Three to six bosons with a Morse potential in one dimension: energy bounds

N bosons move in the one-dimensional continuum at zero total momentum, with H = Σpᵢ²/2m + Σv(rᵢⱼ) and
v(r) = 16 exp(−2r) − 8 exp(−r).
Units are ħ = m = 1. Bound the ground-state energy E for N = 3 to 6, and decide which clusters are stable.

Bounds and ranges are rounded outwards (lower ends down, upper ends up), with pair levels and h's gap to the continuum rounded down, and ⟨h⟩ up. Percentages come from the printed numbers, and those after ≤ are rounded up.

Pair bounds. E is at least the number of pairs times the lowest level of h = −a∇² + v. Dropping each pair's overall motion gives a = 1/(N − 1); the Hall–Post identity Σ(pᵢ − pⱼ)² = NΣpᵢ² − (Σpᵢ)² drops nothing and gives a = 2/N. From above, exp(−Σrᵢⱼ²/2Ns) gives each pair ⟨h⟩ = a/4s + ⟨v⟩. Percentages are gaps to the best upper bound, relative to its size.

N = 3. With a = 0.5, E ≥ 3 × (−0.425) = −1.275 (72%); with a ≈ 0.6667, E ≥ 3 × (−0.363) = −1.089 (47%, 0.02 s). No s was found that makes ⟨h⟩ negative.

N = 4. With a ≈ 0.3333, E ≥ 6 × (−0.509) = −3.054 (131%); with a = 0.5, E ≥ 6 × (−0.425) = −2.550 (93%, 0.04 s). No s was found that makes ⟨h⟩ negative.

N = 5. With a = 0.25, E ≥ 10 × (−0.564) = −5.640 (185%); with a = 0.4, E ≥ 10 × (−0.472) = −4.720 (138%, 0.03 s). No s was found that makes ⟨h⟩ negative.

N = 6. With a = 0.2, E ≥ 15 × (−0.604) = −9.060 (251%); with a ≈ 0.3333, E ≥ 15 × (−0.509) = −7.635 (196%, 0.02 s). No s was found that makes ⟨h⟩ negative.

Upper bounds from sums of K Gaussians exp(−Σcᵢⱼrᵢⱼ²), symmetrized as needed:
system | K | E ≤ | gap to the best lower bound | time
N = 3 | 4 | −0.7383 | 47% | 0.1 s
N = 3 | 12 | −0.7407 | 47% | 0.7 s
N = 3 | 32 | −0.7407 | 47% | 4.0 s
N = 4 | 4 | −1.311 | 94% | 0.6 s
N = 4 | 10 | −1.322 | 93% | 3.5 s
N = 4 | 24 | −1.323 | 93% | 18 s
N = 5 | 2 | −1.662 | 154% | 1.0 s
N = 5 | 6 | −1.920 | 141% | 13 s
N = 5 | 14 | −1.982 | 138% | 70 s
N = 6 | 2 | −2.176 | 212% | 18 s
N = 6 | 4 | −2.522 | 198% | 52 s
N = 6 | 7 | −2.580 | 196% | 152 s
Bases with ⟨H⟩ ≥ 0 are left out. Temple's inequality is not used, as it needs ⟨H²⟩, which for this potential and these states was not available in closed form.

Uncertified moments of those that are proved stable, in h's lowest level / in the last trial state:
N | ⟨T⟩ | rms r | R: probability of r < R
3 | 0.6484 / 0.5071 | 2.449 / 3.128 | 1.1: 0.096 / 0.100; 2.1: 0.495 / 0.387; 4: 0.947 / 0.804
4 | 1.278 / 0.8463 | 2.261 / 3.459 | 1.1: 0.098 / 0.103; 2: 0.503 / 0.332; 3.6: 0.947 / 0.674
Dividing ⟨h⟩'s excess by h's even-parity gap bounds the chance that a pair is outside that level: (−0.2469 + 0.363)/0.362 ≤ 33% for N = 3 and (−0.2205 + 0.425)/0.424 ≤ 49% for N = 4.

Results. Two particles have energy in [−0.27592, −0.27591]. For N = 3, −1.089 ≤ E ≤ −0.7407: it is 0.46 to 0.82 below its lowest break-up threshold. For N = 4, −2.550 ≤ E ≤ −1.323: it is 0.23 to 1.9 below its lowest break-up threshold. For N = 5, −4.720 ≤ E ≤ −1.982: stability against 4 + 1 is undecided, as that threshold may be as low as −2.55. For N = 6, −7.635 ≤ E ≤ −2.580: stability against 5 + 1 is undecided, as that threshold may be as low as −4.72.